Closed walks for free fermions on a graph of eight sites and eight bonds

Each site has one fermion mode, and the number of particles is free. Enclose the lowest eigenvalue E₀ of
  (a) H = (c₁†c₂ + c₁†c₃ + c₂†c₄ − c₃†c₅ − c₄†c₆ − c₅†c₆ − c₅†c₇ − c₆†c₈ + h.c.) − c₁†c₁ − c₂†c₂ − c₃†c₃ − c₄†c₄ + c₅†c₅ + c₆†c₆ + c₇†c₇ + c₈†c₈
  (b) H = (c₁†c₂ − c₁†c₃ − c₂†c₄ + c₃†c₅ + c₄†c₆ − c₅†c₆ − 2c₅†c₇ − 2c₆†c₈ + h.c.)
  (c) H = (−2c₁†c₂ − 2c₁†c₃ − 2c₂†c₄ − c₃†c₅ − c₄†c₆ − c₅†c₆ − c₅†c₇ − c₆†c₈ + h.c.) + c₁†c₁ + c₂†c₂ − c₃†c₃ − c₄†c₄ − c₅†c₅ − c₆†c₆ + c₇†c₇ + c₈†c₈

Bounds, including intermediate ones, are rounded outwards (lower ones down, upper ones up). Percentages come from the rounded numbers as printed.

(a) Let T be the one-particle matrix. Filling its negative levels gives E₀ = (tr T − S)/2, with S = tr |T|. S is bounded through the traces of powers of T, which are sums over closed walks. Here tr T = 0. Applied to each site's unit vector, T, T² and T³ give
  site 1 (and 2, in another order): (−1, 1, 1, 0, 0, 0, 0, 0), (3, −2, −2, 1, −1, 0, 0, 0), (−7, 6, 6, −3, 1, 0, 1, 0)
  site 3 (and 4): (1, 0, −1, 0, −1, 0, 0, 0), (−2, 1, 3, 0, 0, 1, 1, 0), (6, −3, −5, 0, −5, 1, 1, −1)
  site 5 (and 6): (0, 0, −1, 0, 1, −1, −1, 0), (−1, 0, 0, 1, 4, −2, −2, 1), (1, 0, −5, 1, 8, −8, −6, 3)
  site 7 (and 8): (0, 0, 0, 0, −1, 0, 1, 0), (0, 0, 1, 0, −2, 1, 2, 0), (1, 0, 1, −1, −6, 3, 4, −1)
Their squared norms add up to tr T² = 2·3 + 2·3 + 2·4 + 2·2 = 24, tr T⁴ = 2·19 + 2·16 + 2·27 + 2·10 = 144 and tr T⁶ = 2·132 + 2·98 + 2·200 + 2·65 = 990. By Hölder's inequality, √((tr T²)³/tr T⁴) ≤ S ≤ √(n tr T²) for n sites. That is √(24³/144) ≤ S ≤ √(8·24), or 9.7979 ≤ S ≤ 13.8565.

By the rows' sums of absolute values, every level has a size x between 0 and 4. Sum over the levels a polynomial that is nonnegative there, and whose only odd power is x:
  (2x − 3)²(4 − x)(x + 7) = −4x⁴ + 139x² − 363x + 252, so S ≤ (−4·144 + 139·24 + 252·8)/363 = 1592/121 ≤ 13.1571
  (2x² − 7x + 5)²(4x² + 28x + 59) = 16x⁶ − 272x⁴ + 2211x² − 3430x + 1475, so S ≤ (16·990 − 272·144 + 2211·24 + 1475·8)/3430 ≤ 12.1097
  x(2x − 5)²(4 − x)(36x² + 324x + 845) = −144x⁶ + 4504x⁴ − 56325x² + 84500x, so S ≥ (144·990 − 4504·144 + 56325·24)/84500 ≥ 10.0092
Finally, E₀ = −S/2.

Hence −6.0549 ≤ E₀ ≤ −5.0046, a gap of 21% of the upper bound's depth below the spectrum's mean (at 0). Numerically (uncertified) E₀ ≈ −5.8456, so the upper bound has 80% of the slack.

(b) Here tr T = 0. Applied to each site's unit vector, T, T² and T³ give
  site 1 (and 2): (0, 1, −1, 0, 0, 0, 0, 0), (2, 0, 0, −1, −1, 0, 0, 0), (0, 3, −3, 0, 0, 0, 2, 0)
  site 3 (and 4): (−1, 0, 0, 0, 1, 0, 0, 0), (0, −1, 2, 0, 0, −1, −2, 0), (−3, 0, 0, 0, 7, 0, 0, 2)
  site 5 (and 6): (0, 0, 1, 0, 0, −1, −2, 0), (−1, 0, 0, −1, 6, 0, 0, 2), (0, 0, 7, 0, 0, −11, −12, 0)
  site 7 (and 8): (0, 0, 0, 0, −2, 0, 0, 0), (0, 0, −2, 0, 0, 2, 4, 0), (2, 0, 0, 2, −12, 0, 0, −4)
So tr T² = 2·2 + 2·2 + 2·6 + 2·4 = 28, tr T⁴ = 2·6 + 2·10 + 2·42 + 2·24 = 164 and tr T⁶ = 2·22 + 2·62 + 2·314 + 2·168 = 1132. By Hölder's inequality, √(28³/164) ≤ S ≤ √(8·28), or 11.5695 ≤ S ≤ 14.9667.

Now x ≤ 4:
  (2x − 3)²(4 − x)(x + 7) = −4x⁴ + 139x² − 363x + 252, so S ≤ (−4·164 + 139·28 + 252·8)/363 = 5252/363 ≤ 14.4684
  (x² − 4x + 3)²(x² + 8x + 19) = x⁶ − 23x⁴ + 235x² − 384x + 171, so S ≤ (1132 − 23·164 + 235·28 + 171·8)/384 = 1327/96 ≤ 13.8230
  x(2x − 5)²(4 − x)(36x² + 324x + 845) = −144x⁶ + 4504x⁴ − 56325x² + 84500x, so S ≥ (144·1132 − 4504·164 + 56325·28)/84500 ≥ 11.8515
Finally, E₀ = −S/2.

Hence −6.9115 ≤ E₀ ≤ −5.9257, a gap of 17% of the upper bound's depth below the spectrum's mean (at 0). Numerically E₀ ≈ −6.6858, so the upper bound has 77% of the slack.

(c) Here tr T = 0. Applied to each site's unit vector, T, T² and T³ give
  site 1 (and 2): (1, −2, −2, 0, 0, 0, 0, 0), (9, −4, 0, 4, 2, 0, 0, 0), (17, −30, −20, 4, −2, −6, −2, 0)
  site 3 (and 4): (−2, 0, −1, 0, −1, 0, 0, 0), (0, 4, 6, 0, 2, 1, 1, 0), (−20, 4, −8, −9, −10, −3, −1, −1)
  site 5 (and 6): (0, 0, −1, 0, −1, −1, −1, 0), (2, 0, 2, 1, 4, 2, 0, 1), (−2, −6, −10, −3, −8, −8, −4, −1)
  site 7 (and 8): (0, 0, 0, 0, −1, 0, 1, 0), (0, 0, 1, 0, 0, 1, 2, 0), (−2, 0, −1, −1, −4, −1, 2, −1)
So tr T² = 2·9 + 2·6 + 2·4 + 2·2 = 42, tr T⁴ = 2·117 + 2·58 + 2·30 + 2·6 = 422 and tr T⁶ = 2·1649 + 2·672 + 2·294 + 2·28 = 5286. By Hölder's inequality, √(42³/422) ≤ S ≤ √(8·42), or 13.2500 ≤ S ≤ 18.3304.

Now x ≤ 5:
  (x − 2)²(5 − x)(x + 9) = −x⁴ + 57x² − 196x + 180, so S ≤ (−422 + 57·42 + 180·8)/196 = 853/49 ≤ 17.4082
  (x² − 5x + 5)²(x² + 10x + 30) = x⁶ − 35x⁴ + 575x² − 1250x + 750, so S ≤ (5286 − 35·422 + 575·42 + 750·8)/1250 = 16.5328
  x(x − 3)²(5 − x)(11x² + 121x + 384) = −11x⁶ + 518x⁴ − 9531x² + 17280x, so S ≥ (11·5286 − 518·422 + 9531·42)/17280 ≥ 13.8803
Finally, E₀ = −S/2.

Hence −8.2664 ≤ E₀ ≤ −6.9401, a gap of 19% of the upper bound's depth below the spectrum's mean (at 0). Numerically E₀ ≈ −7.9909, so the upper bound has 79% of the slack.